Is there a bond in the 3pπ state of OHe⁹⁺?

An electron in ℝ³ has H = −½Δ − 8/r_A − 2/r_B in atomic units, with A and B fixed R apart. In ξ = (r_A+r_B)/R and η = (r_B−r_A)/R, the level that becomes 3p in the united atom, 3pπ, has axial angular momentum m = 1, one node in ξ and no node in η. With its energy E(R), does W = E + 16/R have a well, or dip under its limit at infinite R?

Bounds are rounded outwards (lower ones down, upper ones up), with distances after "good to" rounded up. The percentage and the limit on t come from the printed numbers, and are rounded down.

At large R, 3pπ becomes A's n = 3 parabolic state with n₁ = 1, n₂ = 0, at −32/9. There W ≈ −32/9 + 14/R + 9/(8R²) + 9/(32R³) (uncertified), which repels at long range through the charges 2 and 7 of the fragments.

With E = −2p²/R², 2r_Ar_B(H−E) is the sum of X = −∂(ξ²−1)∂ + 1/(ξ²−1) + p²(ξ²−1) − 10Rξ on ξ > 1 and Y = −∂(1−η²)∂ + 1/(1−η²) + p²(1−η²) − 6Rη on |η| < 1. X's second eigenvalue α and Y's lowest β grow with p and cancel at the level, so 3pπ lies above a trial energy exactly when α + β > 0 there. On Laguerre and Legendre series, X and Y are diagonal plus a sum of squares. Dropping the squares beyond a cut gives exact floors under α and β, and zeroing the coefficients beyond it gives ceilings. At R = 30, cuts at N Laguerre and L Legendre terms give:
N | L | W ≥ | W ≤ | above −32/9?
3 | 12 | −4.418 | −2.797 | undecided
3 | 14 | −3.737 | −2.963 | undecided
3 | 16 | −3.301 | −3.044 | yes
3 | 18 | −3.138 | −3.075 | yes
3 | 20 | −3.098 | −3.085 | yes
3 | 23 | −3.089 | −3.087 | yes

By the virial theorem the product RE falls as R grows, with slope −⟨−½Δ⟩. So a floor under E at R keeps W ≥ −32/9 inwards as far as (RE + 16)/(−32/9). From R = 30:
E(30) ≥ −3.63, so RW ≥ 30×(−3.63) + 16 = −92.9, good to 26.2.
E(26.2) ≥ −3.64, so RW ≥ 26.2×(−3.64) + 16 = −79.368, good to 22.4.
E(22.4) ≥ −3.65, so RW ≥ 22.4×(−3.65) + 16 = −65.76, good to 18.5.
E(18.5) ≥ −3.67, so RW ≥ 18.5×(−3.67) + 16 = −51.895, good to 14.6.
E(14.6) ≥ −3.69, so RW ≥ 14.6×(−3.69) + 16 = −37.874, good to 10.7.
E(10.7) ≥ −3.74, so RW ≥ 10.7×(−3.74) + 16 = −24.018, good to 6.8.
E(6.8) ≥ −3.83, so RW ≥ 6.8×(−3.83) + 16 = −10.044, good to 2.9.
E(2.9) ≥ −4.12, so RW ≥ 2.9×(−4.12) + 16 = 4.052, which isn't negative.
These 8 steps (50 ms) prove W ≥ −32/9 for all R ≤ 30. They exclude neither a well above −32/9 nor one beyond 30. The 14/R alone would allow steps of 14/(32/9) ≈ 3.94; the first is 3.8, and the shortest but the last 3.8.

At R = 30, E ≤ −3.6209 lies at least 0.0653 under −32/9, which is at least 12.2% of the repulsion 16/30. Multiplying both charges by t and dividing R by t multiplies E by t² and the repulsion by t³, so 3pπ would dip under its limit for t < 0.122.